Hydrogen in an octant of a ball: local-energy bounds

In atomic units, H = −½∇² − 1/r acts in the 3D continuum region r < 3, 0 < θ < π/2, 0 < φ < π/2, with ψ = 0 at r = 3 and ψ = 0 on the flat part of the boundary. Bound E, the second level with the angular factor sin²θ cos θ sin 2φ, from both sides. Levels are counted within that sector.

Bounds, including intermediate ones, are rounded outwards (lower ones down, upper ones up). Gaps and shortfalls come from the printed numbers.

Removing the wall at r = 3 lowers every level, to the Coulomb level n = 3 + 2 = 5, so E ≥ −1²/(2·5²) = −0.02000. A share 0.072 of the kinetic energy holds −1/r above its level n = 4, −0.03125/0.072. The other 0.928 sees the empty cavity, whose second level exceeds 6.028, so E ≥ 0.928·6.028 − 0.03125/0.072 ≥ 5.159. The tangent 1/r ≤ (27/32)/r² + 8/27 turns the empty cavity's Bessel order 7/2 into 13/4. That function's second positive zero exceeds 10.09, so E ≥ 10.09²/18 − 8/27 ≥ 5.359.

The angular factor is an eigenfunction of the angular Laplacian with eigenvalue −12. Put r = 3x and write the radial function as r³ f(x). On 0 < x < 1,
  Hf = [−x f″ − 8f′ − 6f]/(18x).
The boundary condition is f(1) = 0. Any such f with one simple node and a bounded local energy e = Hf/f is the second eigenfunction of H − e, with eigenvalue 0, so E lies between the extremes of e. The node is put at x = 2/3. For e to stay finite, f needs f′(0) = −(3/4)f(0) (the cusp), f″(1) = −8f′(1) and f″(2/3) = −12f′(2/3).

The simplest choice is f = 160 − 120x − 1320x² + 3008x³ − 2385x⁴ + 657x⁵ = (1 − x)(2 − 3x)(80 + 140x − 430x² + 219x³). Then e = (2040 − 1760x − 219x²)/(240 + 420x − 1290x² + 657x³), which is least at x = 1 and greatest at x = 0, so 61/27 ≤ E ≤ 8.5.

Degree 9 allows:
  f = (1 − x)(2 − 3x)(64 + 112x − 142x² − 264x³ − 9x⁴ + 713x⁵ − 627x⁶ + 162x⁷) = 128 − 96x − 652x² + 518x³ + 876x⁴ + 679x⁵ − 4846x⁶ + 5598x⁷ − 2691x⁸ + 486x⁹,
  f′ = −96 − 1304x + 1554x² + 3504x³ + 3395x⁴ − 29076x⁵ + 39186x⁶ − 21528x⁷ + 4374x⁸,
  f″ = −1304 + 3108x + 10512x² + 13580x³ − 145380x⁴ + 235116x⁵ − 150696x⁶ + 34992x⁷,
  18x·Hf = 12312x − 11628x² − 41652x³ − 45996x⁴ + 373914x⁵ − 519528x⁶ + 289332x⁷ − 53838x⁸ − 2916x⁹,
  e = (1026 + 1596x − 1020x² − 8777x³ + 10747x⁴ − 3261x⁵ − 162x⁶)/(192 + 336x − 426x² − 792x³ − 27x⁴ + 2139x⁵ − 1881x⁶ + 486x⁷).
Expand both polynomials in x^j(1 − x)^(7 − j):
j | numerator | denominator | ratio
0 | 1026 | 192 | 5.344
1 | 8778 | 1680 | 5.225
2 | 30102 | 5622 | 5.354
3 | 45973 | 8838 | 5.202
4 | 33269 | 5985 | 5.559
5 | 11604 | 2118 | 5.479
6 | 2107 | 378 | 5.574
7 | 149 | 27 | 5.519
The denominators are positive, so f has no other zero and e is a weighted mean of the ratios. Rows 3 and 6, rounded outwards, prove 5.201 ≤ E ≤ 5.575. Subdivision sharpens that to 5.289 ≤ E ≤ 5.536, with e least near x = 0.17.

The next level in the sector is Δ ≈ 4.31 higher. Polynomials that share a numerical solution's node, near x = 0.6630, are fitted to flatten e about its energy. Checked exactly, they give:
degree | lower | upper | gap/Δ | seconds
7 | 5.30 | 5.52 | 0.051 | 0.02
9 | 5.399 | 5.412 | 0.0030 | 0.02
11 | 5.40477 | 5.40533 | 1.3e-4 | 0.02
13 | 5.405024 | 5.405043 | 4.4e-6 | 0.03
16 | 5.40503331 | 5.40503343 | 2.8e-8 | 0.05

At E ≈ 5.405 the eigenfunction's series begins 1 − 0.75x − 5.16x² + 3.46x³ + 10.9x⁴ − 6.71x⁵, and f/128 begins 1 − 0.75x − 5.09x² + 4.05x³ + 6.84x⁴ + 5.30x⁵. The printed f of degree 9 has ⟨r⟩ ≈ 1.796, against 1.797 for the eigenfunction (both uncertified). Its bounds are 0.057 Δ apart, while its mean energy is only 2.8e-5 Δ below E (from unrounded values). With the node held at 2/3, the fit of degree 16 gives only 5.32 ≤ E ≤ 5.55, a gap of 0.053 Δ. The comparison bounds fall short of the best upper bound by 1.3 Δ (free atom), 0.057 Δ (shared kinetic energy) and 0.011 Δ (inverse-square tangent).

Local-energy bounds on the same level as the outer wall moves:
outer wall's r | lower | upper
2.1 | 11.4142 | 11.4143
2.7 | 6.7503 | 6.7504
3 | 5.4050 | 5.4051
3.9 | 3.0866 | 3.0867